A moment bootstrap for the Hubbard model on the ladder with unequal legs at n = 1/4

Spin-½ electrons move on an infinite one-dimensional lattice with sites A and B in each cell. Each cell's bonds, with the far end's cell offset in brackets, are of three types:
  α (one leg): A–A(1), with t = 1
  β (the other leg): B–B(1), with t = 0.5
  γ (rungs): A–B, with t = 1
Each site has three bonds.

  H = −Σ_bonds t T_ij + Σ_sites U d_i,

with T_ij = Σ_σ (c†_iσ c_jσ + h.c.), n_i = n_i↑ + n_i↓ and d_i = n_i↑ n_i↓. Here U = 10. There are n = 1/4 electrons per site, or 1/2 per cell, and e is the ground-state energy per site. Which families of operators raise the lower bound on e most?

Bounds on e are rounded outwards (lower ones down, upper ones up). Gaps and percentages come from the rounded bounds.

For any operators O_a, the matrix ⟨O_a† O_b⟩ is positive semidefinite. The expectation values (moments) of a ground state averaged over the symmetries of H obey this. So the least energy of all symmetric moments that do, and that have the given density, is a lower bound, which a sum of squares certifies. Sites are named by position, so B1 is site B of cell 1. The equations of motion
  [c↑(A1), H] = −[c↑(A0) + c↑(B1) + c↑(A2)] + 10 n↓(A1) c↑(A1),
  [c↑(B1), H] = −0.5 [c↑(B0) + c↑(B2)] − c↑(A1) + 10 n↓(B1) c↑(B1)
suggest which O to try.

Positive density matrices on single bonds, kept throughout, give e ≥ −0.65451. At that optimum the amplitudes g = ⟨c†_i↑ c_j↑⟩ around site A have Σg² = 2 × 0.181² + 0.112² ≈ 0.078, within Pauli's limit ⟨n↑⟩(1 − ⟨n↑⟩) = 0.181 × 0.819 ≈ 0.148. Operators are taken from windows: those of radius 0 and 1, counted in bonds, around the sites A0 B0 A1 B1 hold 4 and 8 sites. Taking as O every c_i and c†_i in the largest window gains nothing at this precision. That optimum has Σg² = 2 × 0.181² + 0.112² ≈ 0.078. The site is empty, spin up, spin down or doubly occupied with probabilities 0.638, 0.181, 0.181 and 0, for which Cauchy–Schwarz allows 0.181(√0.638 + √0)² ≈ 0.115. Adding b_iσ = (2n_i,−σ − 1)c_iσ gives −0.62731.

Upper bounds come from trial states. Uncorrelated sites, filled at random so as to minimize just the on-site terms, have energy 0. A Hartree–Fock state (local spins up to 0.16, a net spin of 0.12 per site) gives e ≤ −0.50369. Matrix-product states of bond dimension 16, 40 and 100 give e ≤ −0.55035, −0.55218 and −0.55249. A gap is the distance from a lower bound to −0.55249, relative to the energy 0.55249 gained over the uncorrelated sites.

Each round now tries every remaining family and keeps the best. One-site operators fill the window of radius 1, and the others that of radius 0, which has 4 bonds. Here a pair i, j is a bond; l is two bonds from i; ñ_i = n_i − 1; S is the spin. Adjoints and all spin components are included. The 3-site ρ is the density matrix of the sites A0 B0 A1, A0 A1 A2, A0 B0 B1 and B0 B1 B2. A ground state also has ⟨[H, O]⟩ = 0, which is tried for number-conserving O of low degree whose equation needs no new moments. Each entry is the rise of the rounded lower bound, in percent of the distance 0.07482 from −0.62731 to the upper bound, and 0 stands for anything under 0.05.
family | new moments at first | round 1 | round 2 | round 3 | round 4 | round 5 | round 6
{n_i, n_i², S_i, c†_i c_j} | 73 | 11.4 | 0 | 0 | 0 | 0 | 0
{c_i c_i, c_i c_j} | 25 | 0 | 0 | 0 | 0 | 0 | 0
ñ_i c_j | 51 | 19.8 | 0.7 | 1.1 | 1.0 | kept | kept
S_i c_j | 55 | 34.6 | kept | kept | kept | kept | kept
c†_i c_j c_j | 50 | 0 | 0.4 | 0.9 | 0.5 | 0.4 | kept
S_i S_j | 6 | 0 | 0 | 0 | 0 | 0 | 0
S_i b_j | 55 | 32.7 | 1.8 | 1.1 | 0.5 | 0.1 | 0.1
c†_i c_l | 7 | 0 | 0 | 0 | 0 | 0 | 0
S_i c_l | 33 | 8.4 | 6.2 | kept | kept | kept | kept
3-site ρ | 236 | 0 | 3.2 | 1.6 | kept | kept | kept
⟨[H, O]⟩ = 0 | 0 | 0.9 | 0.3 | 0 | 0.2 | 0.3 | 0.5
Once S_i c_j is in, the gain from 3-site ρ grows from 0% to 3.2%. Once S_i c_l is in, the gain from c†_i c_j c_j grows from 0.4% to 0.9%. Most of what S_i b_j offered in round 1 is also supplied by S_i c_j. Most of what ñ_i c_j offered in round 1 is also supplied by S_i c_j.

In the ladder each row adds to those above it. The last columns are some uncertified means at one optimum. Sums and limits use their unrounded values.
added | moments | largest matrix | seconds for this solve alone | lower bound | gap | d_i on A | T_ij on α | T_ij on β | T_ij on γ | S_i·S_j on α | Σg² | its Cauchy–Schwarz limit
bonds only | 30 | 4 | <0.1 | −0.65451 | 18% | 0.000 | 0.724 | 0.276 | 0.447 | 0.000 | 0.078 | 0.115
c_i | 37 | 8 | <0.1 | −0.65451 | 18% | 0.000 | 0.724 | 0.276 | 0.447 | 0.000 | 0.078 | 0.115
b_i | 54 | 16 | <0.1 | −0.62731 | 14% | 0.000 | 0.640 | 0.298 | 0.466 | −0.004 | 0.065 | 0.112
S_i c_j | 109 | 24 | <0.1 | −0.60140 | 8.9% | 0.001 | 0.603 | 0.311 | 0.461 | −0.030 | 0.059 | 0.121
S_i c_l | 133 | 28 | 0.1 | −0.59674 | 8.0% | 0.002 | 0.603 | 0.323 | 0.455 | −0.031 | 0.058 | 0.122
3-site ρ | 328 | 28 | 0.3 | −0.59558 | 7.8% | 0.003 | 0.600 | 0.327 | 0.457 | −0.032 | 0.058 | 0.123
ñ_i c_j | 354 | 36 | 0.3 | −0.59480 | 7.7% | 0.003 | 0.598 | 0.329 | 0.458 | −0.033 | 0.058 | 0.123
c†_i c_j c_j | 387 | 44 | 0.4 | −0.59450 | 7.6% | 0.003 | 0.598 | 0.329 | 0.458 | −0.032 | 0.058 | 0.123
⟨[H, O]⟩ = 0 | 387 | 44 | 0.4 | −0.59416 | 7.5% | 0.003 | 0.602 | 0.322 | 0.457 | −0.033 | 0.058 | 0.123
all the others at once | 496 | 52 | 0.6 | −0.59404 | 7.5% | 0.003 | 0.602 | 0.322 | 0.458 | −0.033 | 0.058 | 0.123

From the bound −0.59416 after round 6, leaving out c_i costs 0.01507; b_i costs 0.00519; S_i c_l costs 0.00395; S_i c_j costs 0.00127; 3-site ρ costs 0.00125; ñ_i c_j costs 0.00084; c†_i c_j c_j costs 0.00039; ⟨[H, O]⟩ = 0 costs 0.00034.

The gap 0.04155 of the best bound splits among the terms of H by the difference of their uncertified means:
term | coefficient per site | mean in the bound | in the best trial state | part of the gap
d_i on A | 5 | 0.0027 | 0.0028 | 0.0005
d_i on B | 5 | 0.0005 | 0.0006 | 0.0005
T_ij on α bonds | −0.5 | 0.6015 | 0.5280 | 0.0368
T_ij on β bonds | −0.25 | 0.3218 | 0.3023 | 0.0049
T_ij on γ bonds | −0.5 | 0.4578 | 0.4600 | −0.0011

Result: −0.59404 ≤ e ≤ −0.55249, a gap of 7.5%. The best mean-field energy found, −0.50369, is too high by 0.04880 to 0.09035.